Blume–Capel model on the triangular bilayer, with J₁, J₁′, J₂, J₃, h and D

The infinite triangular bilayer consists of the integer points (x, y, z) with z = 0 or 1, with metric R² = x² + xy + y² + z². Each site has a spin S = 0 or ±1, and H = Σ J SᵢSⱼ + Σ D Sᵢ² − Σ h Sᵢ, counting each pair once, with couplings labelled by symmetry class.

class | R² | example | pairs per site
1 | 1 | (0,0,0) to (1,0,0), Δz = 0 | 3
1′ | 1 | (0,0,0) to (0,0,1), Δz = ±1 | 1/2
2 | 2 | (0,0,0) to (1,0,1) | 3
3 | 3 | (0,0,0) to (1,1,0) | 3

Bound the ground-state energy per site, E₀, for (J₁, J₁′, J₂, J₃, h, D) = (6, −6, 3, 2, 62, 13), (−6, 2, 1, 6, 7, −2), (−12, 6, 4, 7, 27, 2) and (5, −2, −1, 1, 15, 7).

With spatial averages M = ⟨S⟩, Q = ⟨S²⟩ and C = ⟨SᵢSⱼ⟩, the energy per site is E = 3J₁C₁ + (1/2)J₁′C₁′ + 3J₂C₂ + 3J₃C₃ − hM + DQ. An inequality that holds in every state of a small cluster can be averaged over all the cluster's symmetry images. That makes it a linear constraint on these moments in any configuration, periodic or not. Below, a, b, c, … are the values on a cluster's sites, in order, and brackets give the classes of their pairs. Each step adds a constraint that the last optimum violates, and minimizes E again. The steps were picked from a wider search, with the final certificate known.

For (6, −6, 3, 2, 62, 13), E = −62M + 13Q + 18C₁ − 3C₁′ + 9C₂ + 6C₃. Term by term, E ≥ −98 at the moments (M, Q, C₁, C₁′, C₂, C₃) = (1, 0, −1, 1, −1, −1).
On the site a (0,0,0), the integer N = a has ⟨N⟩ = M and ⟨N²⟩ = Q, so N(N−1) ≥ 0 gives L₁ = −M + Q ≥ 0. It was −1 at the last optimum; now linear programming gives E ≥ −85 at (1, 1, −1, 1, −1, −1).
On (0,0,0), (1,0,0) [in class 1], (a+b−1)(a+b−2) ≥ 0 gives L₂ = 1 − 3M + Q + C₁ ≥ 0. It was −2; now E ≥ −49 at (1, 1, 1, 1, −1, −1).
On (0,0,0), (1,0,1) [in class 2], (a+b)(a+b−1) ≥ 0 gives L₃ = −M + Q + C₂ ≥ 0. It was −1; now E ≥ −122/3 at (1/3, 1, −1, 1, −2/3, −1).
On the sites of L₂, (a+b)(a+b−1) ≥ 0 gives L₄ = −M + Q + C₁ ≥ 0. It was −1/3; now E ≥ −81/2 at (1/2, 1, −1/2, 1, −1/2, −1).
On (0,0,0), (1,1,0) [in class 3], (a+b−1)(a+b−2) ≥ 0 gives L₅ = 1 − 3M + Q + C₃ ≥ 0. It was −1/2; now E ≥ −75/2 at (1/2, 1, −1/2, 1, −1/2, −1/2).
On the sites of L₃, −a − b + ab ≥ −1 in all 3² states, so L₆ = 1 − 2M + C₂ ≥ 0. It was −1/2; now E ≥ −33 at (1/2, 1, −1/2, 1, 0, −1/2).
On the rhombus a (0,0,0), b (1,0,0), c (0,1,0), d (1,1,0) [ab, ac, bc, bd, cd in class 1; ad in 3], N = a+b+c+d has ⟨N⟩ = 4M and ⟨N²⟩ = 4Q + 10C₁ + 2C₃, so (N−2)(N−3) ≥ 0 gives L₇ = 3 − 10M + 2Q + 5C₁ + C₃ ≥ 0. It was −3; now E ≥ −239/10 at (1/2, 1/2, 1/5, 1, 0, 0).
On (0,0,0), (0,0,1) [in class 1′], (a−b)(a−b−1) ≥ 0 gives L₈ = Q − C₁′ ≥ 0. It was −1/2; now E ≥ −45/2 at (7/8, 1, 5/8, 1, 3/4, 5/8).
The certificate is E + 45/2 = (1/2)L₂ + (5/2)L₅ + 9L₆ + (7/2)L₇ + 3L₈, in which no term is negative. From above, a search of periodic cells suggests S = 0 at (0,0,0), (0,0,1); otherwise S = +1, with periods (2,0,0), (0,2,0) (8-site cell). Per cell SᵢSⱼ sums to 12 over 24, 3 over 4, 12 over 24 and 12 over 24 pairs, and the moments are (3/4, 3/4, 1/2, 3/4, 1/2, 1/2), so E₀ = −45/2.
Relative to the ordering energy (a uniformly random configuration’s energy minus this one’s), 26/3 + 45/2 = 187/6, the gap went 242%, 201%, 85%, 58%, 58%, 48%, 34%, 4.5%, 0, and dropping one constraint reopens it to 0.32% (L₂), 14% (L₅), 25% (L₆), 34% (L₇) or 4.5% (L₈). The simpler choice of S = 0 where x − y ≡ 0 mod 3; otherwise S = +1 (6-site cell) has moments (2/3, 2/3, 1/3, 2/3, 1/3, 2/3), so the certificate's nonzero term is L₅ = 1/3, and it lies (5/2)·(1/3) = 5/6 above the lower bound.

For (−6, 2, 1, 6, 7, −2), E = −7M − 2Q − 18C₁ + C₁′ + 3C₂ + 18C₃. With L₁ to L₈, E ≥ −127/3 at (1/3, 1, 1, −1, −1/3, −1).
On the sites of L₅, (a+b)(a+b−1) ≥ 0 gives L₉ = −M + Q + C₃ ≥ 0. It was −1/3; now E ≥ −42 at (0, 1, 1, −1, −1, −1).
On (0,0,0), (1,0,0), (1,1,0) [ab, bc in 1; ac in 3], −ab + ac − bc ≥ −1 in all 3³ states, so L₁₀ = 1 − 2C₁ + C₃ ≥ 0. It was −2; now E ≥ −24 at (0, 1, 0, −1, −1, −1).
On the centred triangle a (1,−1,0), b (−1,0,0), c (0,0,0), d (0,1,0) [ac, bc, cd in 1; ab, ad, bd in 3], N = a+b−c+d has ⟨N⟩ = 2M and ⟨N²⟩ = 4Q − 6C₁ + 6C₃, so N(N−1) ≥ 0 gives L₁₁ = −M + 2Q − 3C₁ + 3C₃ ≥ 0. It was −1; now E ≥ −18 at (0, 1, 1/3, −1, −1, −1/3).
On the tetrahedron a (1,−1,0), b (−1,0,0), c (0,1,0), d (0,0,1) [ad, bd, cd in 2; ab, ac, bc in 3], N = a+b+c+d has ⟨N⟩ = 4M and ⟨N²⟩ = 4Q + 6C₂ + 6C₃, so N(N−1) ≥ 0 gives L₁₂ = −2M + 2Q + 3C₂ + 3C₃ ≥ 0. It was −2; now E ≥ −49/3 at (1/3, 1, 4/9, −1, −1/3, −1/9).
On the sites of L₈, (a+b)(a+b−1) ≥ 0 gives L₁₃ = −M + Q + C₁′ ≥ 0. It was −1/3; now E ≥ −16 at (1/3, 1, 4/9, −2/3, −1/3, −1/9).
The certificate is E + 16 = 3L₁₀ + 4L₁₁ + L₁₂ + L₁₃ + 13(1 − Q). Take S = −1 where y + 2z ≡ 0, 1 mod 4; otherwise S = +1 (8-site cell). Per cell SᵢSⱼ sums to 8 over 24, −4 over 4, −8 over 24 and −8 over 24 pairs, and the moments are (0, 1, 1/3, −1, −1/3, −1/3), so E₀ = −16.
Relative to the ordering energy, −4/3 + 16 = 44/3, the gap went 180%, 177%, 55%, 14%, 2.3%, 0, and dropping one constraint reopens it to 14% (L₁₀), 27% (L₁₁), 14% (L₁₂) or 2.3% (L₁₃). The simpler choice of S = −1 where z ≡ 1 mod 2; otherwise S = +1 (2-site cell) has moments (0, 1, 1, −1, −1, 1), so the certificate's nonzero terms are L₁₁ = 2 and L₁₂ = 2, and it lies 4·2 + 2 = 10 above the lower bound.

For (−12, 6, 4, 7, 27, 2), E = −27M + 2Q − 36C₁ + 3C₁′ + 12C₂ + 21C₃. With L₁ to L₁₃, E ≥ −94/3 at (1/3, 1, 4/9, −2/3, −1/3, −1/9).
On the centred triangle a (1,−1,0), b (−1,0,0), c (0,0,0), d (0,1,0), add these lines, whose means follow the arrows:
  c − (a + b + d) → −2M
  −(ac + bc + cd) → −3C₁
  ab + ad + bd → 3C₃
Over 3⁴ states the least sum is −2, so L₁₄ = 2 − 2M − 3C₁ + 3C₃ ≥ 0. It was −1/3; now E ≥ −31 at (1/4, 1, 1/2, −3/4, −1/2, 0).
On a (1,−1,0), b (−1,0,0), c (0,0,0), d (0,1,0), e (0,0,1) [ac, bc, cd in 1; ce in 1′; ae, be, de in 2; ab, ad, bd in 3], N = a+b−c+d+e has ⟨N⟩ = 3M and ⟨N²⟩ = 5Q − 6C₁ − 2C₁′ + 6C₂ + 6C₃, so N(N−1) ≥ 0 gives L₁₅ = −3M + 5Q − 6C₁ − 2C₁′ + 6C₂ + 6C₃ ≥ 0. It was −1/4; now E ≥ −340/11 at (3/11, 1, 17/33, −8/11, −5/11, 1/33).
On the sites of L₈, −a − b + ab ≥ −1 in all 3² states, so L₁₆ = 1 − 2M + C₁′ ≥ 0. It was −3/11; now E ≥ −89/3 at (1/3, 1, 5/9, −1/3, −1/3, 1/9).
The certificate is E + 89/3 = (22/3)L₆ + 15L₁₀ + (4/9)L₁₄ + (7/9)L₁₅ + (41/9)L₁₆ + (17/9)(1 − Q). Take S = −1 where y + 3z ≡ 0, 1 mod 6; otherwise S = +1 (12-site cell). Per cell SᵢSⱼ sums to 20 over 36, −2 over 6, −12 over 36 and 4 over 36 pairs, which matches the optimum, so E₀ = −89/3.
Relative to the ordering energy, 4/3 + 89/3 = 31, the gap went 5.4%, 4.3%, 4.0%, 0, and dropping one constraint reopens it to 24% (L₆), 22% (L₁₀), 0.61% (L₁₄), 2.0% (L₁₅) or 4.0% (L₁₆). For general couplings the multipliers are (2h − 4J₁ − 2J₁′ − 3J₂ − 8J₃)/3 on L₆, −3J₁ − 3J₃ on L₁₀, (5J₁ − 2J₁′ − 12J₂ + 10J₃ + 2h)/9 on L₁₄, (2J₁ + J₁′ + 6J₂ + 4J₃ − h)/9 on L₁₅, (8J₁ + 13J₁′ + 24J₂ + 16J₃ − 4h)/18 on L₁₆ and (10J₁ + 5J₁′ + 30J₂ + 20J₃ − 5h − 9D)/9 on (1 − Q). Varying h alone, the proof holds for 25 ≤ h ≤ 152/5.

For (5, −2, −1, 1, 15, 7), E = −15M + 7Q + 15C₁ − C₁′ − 3C₂ + 3C₃. With L₁ to L₁₆, E ≥ −111/8 at (−1/8, 7/8, −1, 7/8, 1, −1).
On the sites of L₇, N = a+b+c+d has ⟨N⟩ = 4M and ⟨N²⟩ = 4Q + 10C₁ + 2C₃, so (N−1)(N−2) ≥ 0 gives L₁₇ = 1 − 6M + 2Q + 5C₁ + C₃ ≥ 0. It was −5/2; now E ≥ −33/4 at (−3/4, 1/4, −1, 1/4, 1, −1).
On a (0,0,0), b (1,0,0), c (0,1,0), d (1,1,0), e (1,0,1), f (0,1,1) [ab, ac, bc, bd, cd, ef in 1; be, cf in 1′; ae, af, bf, ce, de, df in 2; ad in 3], N = a+b+c+d−e−f has ⟨N⟩ = 2M and ⟨N²⟩ = 6Q + 12C₁ − 4C₁′ − 12C₂ + 2C₃, so N(N−1) ≥ 0 gives L₁₈ = −M + 3Q + 6C₁ − 2C₁′ − 6C₂ + C₃ ≥ 0. It was −12; now E ≥ −9/4 at (1/4, 1/4, 0, 1/4, 0, 0).
The certificate is E + 9/4 = (3/4)L₄ + (1/4)L₉ + (9/4)L₁₇ + (1/2)L₁₈. Take S = +1 at (0,0,0), (0,0,1); otherwise S = 0, with periods (2,0,0), (0,2,0) (8-site cell). Per cell SᵢSⱼ sums to 0 over 24, 1 over 4, 0 over 24 and 0 over 24 pairs, which matches the optimum, so E₀ = −9/4.
Relative to the ordering energy, 14/3 + 9/4 = 83/12, the gap went 168%, 87%, 0, and dropping one constraint reopens it to 0.82% (L₄), 0.24% (L₉), 70% (L₁₇) or 87% (L₁₈). For general couplings the multipliers are J₂ + h − 3J₁ − 2J₁′ − 3J₃ on L₁, (24J₁ + 17J₁′ − 10h + 10D)/8 on L₄, (15J₁′ − 24J₂ + 24J₃ − 2h + 2D)/8 on L₉, (2J₂ − J₁′)/2 on L₁₂, (2h − J₁′ − 2D)/8 on L₁₇ and −J₁′/4 on L₁₈. Varying h alone, the proof holds for 15 ≤ h ≤ 78/5.

The searches whose results were kept took 0.4 s.